A sum of squares for the Hubbard model on a triangular prism

The operator cᵢσ removes an electron of spin σ, with nᵢσ = c†ᵢσcᵢσ and nᵢ = nᵢ↑ + nᵢ↓. Summing over both spins, over all sites and over the bonds 1–2, 1–3, 1–4, 2–3, 2–5, 3–6, 4–5, 4–6, 5–6, H = −Σ t(c†ᵢσcⱼσ + h.c.) + Σ U nᵢ↑nᵢ↓. There are N particles. Enclose the lowest eigenvalue E₀ for
  (a) t = 2 on 1–4, 2–5, 3–6 and −1 elsewhere; U = 2; N = 7
  (b) t = −1; U = 2; N = 6

Bounds are rounded outwards (lower ones down, upper ones up). Percentages come from the rounded numbers as printed.

(a) The aim is to write the energy as a constant plus squares A†A, whose means cannot be negative. H is unchanged by complex conjugation, ↑ ↔ ↓ and the site permutations (1 5 3 4 2 6) and (1 2)(4 5). Average the ground state over the group that these generate, and write ≃ between operators that then have equal means. Then H ≃ 24c†₁↑c₂↑ − 24c†₁↑c₄↑ + 12n₁↑n₁↓. Take
  A₁ = 3c₁↑ + 6c₂↑ + 3c₃↑ − 4c₄↑ − 3c₅↑ − c₆↑ − 2n₃↓c₃↑ − 5n₅↓c₅↑
    A₁†A₁ = 9n₁↑ + 36n₂↑ + 9n₃↑ + 16n₄↑ + 9n₅↑ + n₆↑ − 8n₃↑n₃↓ + 55n₅↑n₅↓ + (18c†₁↑c₂↑ + 9c†₁↑c₃↑ − 12c†₁↑c₄↑ − 9c†₁↑c₅↑ − 3c†₁↑c₆↑ + 18c†₂↑c₃↑ − 24c†₂↑c₄↑ − 18c†₂↑c₅↑ − 6c†₂↑c₆↑ − 12c†₃↑c₄↑ − 9c†₃↑c₅↑ − 3c†₃↑c₆↑ + 12c†₄↑c₅↑ + 4c†₄↑c₆↑ + 3c†₅↑c₆↑ − 6n₃↓c†₁↑c₃↑ − 12n₃↓c†₂↑c₃↑ + 8n₃↓c†₃↑c₄↑ + 6n₃↓c†₃↑c₅↑ + 2n₃↓c†₃↑c₆↑ − 15n₅↓c†₁↑c₅↑ − 30n₅↓c†₂↑c₅↑ − 15n₅↓c†₃↑c₅↑ + 20n₅↓c†₄↑c₅↑ + 5n₅↓c†₅↑c₆↑ + 10n₃↓n₅↓c†₃↑c₅↑ + h.c.) ≃ 80n₁↑ + 128c†₁↑c₂↑ − 66c†₁↑c₄↑ − 126c†₁↑c₅↑ + 47n₁↑n₁↓ + 14n₁↑c†₁↓c₂↓ − 56n₁↑c†₁↓c₄↓ − 32n₁↑c†₁↓c₅↓ + 20n₁↑n₅↑c†₁↓c₅↓
  A₂ = 18c†₁↑ − 7c†₂↑ + 11c†₄↑ − 3c†₅↑ − 7n₁↓c†₁↑ − 3n₅↓c†₅↑
    A₂†A₂ = 503 − 324n₁↑ − 203n₁↓ − 49n₂↑ − 121n₄↑ − 9n₅↑ + 27n₅↓ + 203n₁↑n₁↓ − 27n₅↑n₅↓ + (126c†₁↑c₂↑ − 198c†₁↑c₄↑ + 54c†₁↑c₅↑ + 77c†₂↑c₄↑ − 21c†₂↑c₅↑ + 33c†₄↑c₅↑ − 49n₁↓c†₁↑c₂↑ + 77n₁↓c†₁↑c₄↑ − 21n₁↓c†₁↑c₅↑ + 54n₅↓c†₁↑c₅↑ − 21n₅↓c†₂↑c₅↑ + 33n₅↓c†₄↑c₅↑ − 21n₁↓n₅↓c†₁↑c₅↑ + h.c.) ≃ 503 − 679n₁↑ + 318c†₁↑c₂↑ − 438c†₁↑c₄↑ + 262c†₁↑c₅↑ + 176n₁↑n₁↓ − 32n₁↑c†₁↓c₂↓ + 112n₁↑c†₁↓c₄↓ + 66n₁↑c†₁↓c₅↓ − 42n₁↑n₅↑c†₁↓c₅↓
  (Σn − 7) ≃ −7 + 12n₁↑, whose mean is 0
Let W = 2A₁†A₁ + A₂†A₂ + 43(Σn − 7), and compare it with the energy term by term:
operator | coefficient in W | in 24H
c†₁↑c₂↑ | 2·128 + 318 = 574 | 576
c†₁↑c₄↑ | 2·(−66) − 438 = −570 | −576
n₁↑n₁↓ | 2·47 + 176 = 270 | 288
n₁↑ | 2·80 − 679 + 43·12 = −3 | 0
c†₁↑c₅↑ | 2·(−126) + 262 = 10 | 0
n₁↑c†₁↓c₂↓ | 2·14 − 32 = −4 | 0
n₁↑c†₁↓c₅↓ | 2·(−32) + 66 = 2 | 0
n₁↑c†₁↓c₄↓ | 2·(−56) + 112 = 0 | 0
n₁↑n₅↑c†₁↓c₅↓ | 2·20 − 42 = −2 | 0
1 | 503 + 43·(−7) = 202 | 0
So 24H ≃ W − 202 + 3n₁↑ + 2c†₁↑c₂↑ − 6c†₁↑c₄↑ − 10c†₁↑c₅↑ + 18n₁↑n₁↓ + 4n₁↑c†₁↓c₂↓ − 2n₁↑c†₁↓c₅↓ + 2n₁↑n₅↑c†₁↓c₅↓. As ⟨W⟩ ≥ 0 and products of n's have means in [0, 1] and the other terms in [−½, ½], E₀ ≥ (−202 − 1 − 3 − 5 − 2 − 1 − 1)/24 = −215/24 ≥ −8.9584.

For an upper bound, take the product (unnormalized; a ket lists its sites' occupations 0, ↑, ↓ or 2, and its own creation operators stand in the order of those sites, ↑ before ↓):
  3|20⟩ + 4|↑↓⟩ − 4|↓↑⟩ + 3|02⟩ on sites 1 and 4, with ⟨c†₁↑c₄↑⟩ = ⟨c†₁↓c₄↓⟩ = 12/25, ⟨n₁↑n₁↓⟩ = ⟨n₄↑n₄↓⟩ = 9/50
  3|20⟩ + 4|↑↓⟩ − 4|↓↑⟩ + 3|02⟩ on sites 2 and 5, with ⟨c†₂↑c₅↑⟩ = ⟨c†₂↓c₅↓⟩ = 12/25, ⟨n₂↑n₂↓⟩ = ⟨n₅↑n₅↓⟩ = 9/50
  |2↑⟩ − |↑2⟩ on sites 3 and 6, with ⟨c†₃↑c₆↑⟩ = 0, ⟨c†₃↓c₆↓⟩ = ⟨n₃↑n₃↓⟩ = ⟨n₆↑n₆↓⟩ = 1/2
The blocks are created one after another. Between two of them, hopping has mean 0, and densities are independent. This gives −16·(12/25) − 4·(1/2) = −242/25 from the hopping and 8·(9/50) + 4·(1/2) = 86/25 from the interaction. So ⟨H⟩ = −6.24.

Hence −8.9584 ≤ E₀ ≤ −6.24, a gap of 28% of the energy that the trial state gains by hopping (9.68). Numerically (uncertified) E₀ ≈ −7.2783, so the lower bound has 62% of the slack.

(b) Average as before. Then H ≃ 24c†₁↑c₂↑ + 12c†₁↑c₄↑ + 12n₁↑n₁↓. Take
  A₁ = c₁↑ + 4c₂↑ + 3c₃↑ + 6c₄↑ + 5c₅↑ + 7c₆↑ − 3n₃↓c₃↑ + 8n₅↓c₅↑
    A₁†A₁ = n₁↑ + 16n₂↑ + 9n₃↑ + 36n₄↑ + 25n₅↑ + 49n₆↑ − 9n₃↑n₃↓ + 144n₅↑n₅↓ + (4c†₁↑c₂↑ + 3c†₁↑c₃↑ + 6c†₁↑c₄↑ + 5c†₁↑c₅↑ + 7c†₁↑c₆↑ + 12c†₂↑c₃↑ + 24c†₂↑c₄↑ + 20c†₂↑c₅↑ + 28c†₂↑c₆↑ + 18c†₃↑c₄↑ + 15c†₃↑c₅↑ + 21c†₃↑c₆↑ + 30c†₄↑c₅↑ + 42c†₄↑c₆↑ + 35c†₅↑c₆↑ − 3n₃↓c†₁↑c₃↑ − 12n₃↓c†₂↑c₃↑ − 18n₃↓c†₃↑c₄↑ − 15n₃↓c†₃↑c₅↑ − 21n₃↓c†₃↑c₆↑ + 8n₅↓c†₁↑c₅↑ + 32n₅↓c†₂↑c₅↑ + 24n₅↓c†₃↑c₅↑ + 48n₅↓c†₄↑c₅↑ + 56n₅↓c†₅↑c₆↑ − 24n₃↓n₅↓c†₃↑c₅↑ + h.c.) ≃ 136n₁↑ + 252c†₁↑c₂↑ + 94c†₁↑c₄↑ + 194c†₁↑c₅↑ + 135n₁↑n₁↓ + 178n₁↑c†₁↓c₂↓ + 22n₁↑c†₁↓c₄↓ − 2n₁↑c†₁↓c₅↓ − 48n₁↑n₅↑c†₁↓c₅↓
  A₂ = 7c†₁↑ − 4c†₂↑ − 4c†₃↑ − 8c†₄↑ − 3c†₅↑ + 13c†₆↑ + 4n₂↓c†₂↑ − 7n₆↓c†₆↑
    A₂†A₂ = 323 − 49n₁↑ − 16n₂↑ − 16n₂↓ − 16n₃↑ − 64n₄↑ − 9n₅↑ − 169n₆↑ − 133n₆↓ + 16n₂↑n₂↓ + 133n₆↑n₆↓ + (28c†₁↑c₂↑ + 28c†₁↑c₃↑ + 56c†₁↑c₄↑ + 21c†₁↑c₅↑ − 91c†₁↑c₆↑ − 16c†₂↑c₃↑ − 32c†₂↑c₄↑ − 12c†₂↑c₅↑ + 52c†₂↑c₆↑ − 32c†₃↑c₄↑ − 12c†₃↑c₅↑ + 52c†₃↑c₆↑ − 24c†₄↑c₅↑ + 104c†₄↑c₆↑ + 39c†₅↑c₆↑ − 28n₂↓c†₁↑c₂↑ + 16n₂↓c†₂↑c₃↑ + 32n₂↓c†₂↑c₄↑ + 12n₂↓c†₂↑c₅↑ − 52n₂↓c†₂↑c₆↑ + 49n₆↓c†₁↑c₆↑ − 28n₆↓c†₂↑c₆↑ − 28n₆↓c†₃↑c₆↑ − 56n₆↓c†₄↑c₆↑ − 21n₆↓c†₅↑c₆↑ + 28n₂↓n₆↓c†₂↑c₆↑ + h.c.) ≃ 323 − 472n₁↑ + 318c†₁↑c₂↑ + 192c†₁↑c₄↑ − 188c†₁↑c₅↑ + 149n₁↑n₁↓ − 178n₁↑c†₁↓c₂↓ − 32n₁↑c†₁↓c₄↓ + 2n₁↑c†₁↓c₅↓ + 56n₁↑n₅↑c†₁↓c₅↓
  (Σn − 6) ≃ −6 + 12n₁↑, whose mean is 0
Let W = A₁†A₁ + A₂†A₂ + 28(Σn − 6):
operator | in W | in 24H
c†₁↑c₂↑ | 252 + 318 = 570 | 576
c†₁↑c₄↑ | 94 + 192 = 286 | 288
n₁↑n₁↓ | 135 + 149 = 284 | 288
n₁↑ | 136 − 472 + 28·12 = 0 | 0
c†₁↑c₅↑ | 194 − 188 = 6 | 0
n₁↑c†₁↓c₂↓ | 178 − 178 = 0 | 0
n₁↑c†₁↓c₅↓ | −2 + 2 = 0 | 0
n₁↑c†₁↓c₄↓ | 22 − 32 = −10 | 0
n₁↑n₅↑c†₁↓c₅↓ | −48 + 56 = 8 | 0
1 | 323 + 28·(−6) = 155 | 0
So 24H ≃ W − 155 + 6c†₁↑c₂↑ + 2c†₁↑c₄↑ − 6c†₁↑c₅↑ + 4n₁↑n₁↓ + 10n₁↑c†₁↓c₄↓ − 8n₁↑n₅↑c†₁↓c₅↓. Thus E₀ ≥ (−155 − 3 − 1 − 3 − 5 − 4)/24 = −57/8 = −7.125.

For an upper bound, fill the orthogonal orbitals (−2, 1, 1, 2, −1, −1), (0, −1, 1, 0, 1, −1) and (−1, −1, 2, −1, −1, 2) with both spins. Then γᵢⱼ = ⟨c†ᵢcⱼ⟩ for one spin is the sum of vᵢvⱼ/|v|² over the orbitals v, so γ₁₁ = γ₂₂ = γ₄₄ = γ₅₅ = 5/12, γ₃₃ = γ₆₆ = 2/3, γ₁₂ = γ₄₅ = −1/12, γ₁₃ = γ₂₃ = γ₄₆ = γ₅₆ = −1/3, γ₁₄ = γ₂₅ = −1/4, γ₃₆ = 0. By Wick's theorem, ⟨nᵢnⱼ⟩ = γᵢᵢγⱼⱼ − γᵢⱼ², without the last term for opposite spins, so ⟨n₁↑n₁↓⟩ = ⟨n₂↑n₂↓⟩ = ⟨n₄↑n₄↓⟩ = ⟨n₅↑n₅↓⟩ = 25/144, ⟨n₃↑n₃↓⟩ = ⟨n₆↑n₆↓⟩ = 4/9. This gives 8·(−1/12) + 16·(−1/3) + 8·(−1/4) = −8 from the hopping and 8·(25/144) + 4·(4/9) = 19/6 from the interaction. So ⟨H⟩ = −29/6 ≤ −4.8333.

Hence −7.125 ≤ E₀ ≤ −4.8333, a gap of 29% of the energy that the trial state gains by hopping (8). Numerically E₀ ≈ −5.5903, so the lower bound has 67% of the slack.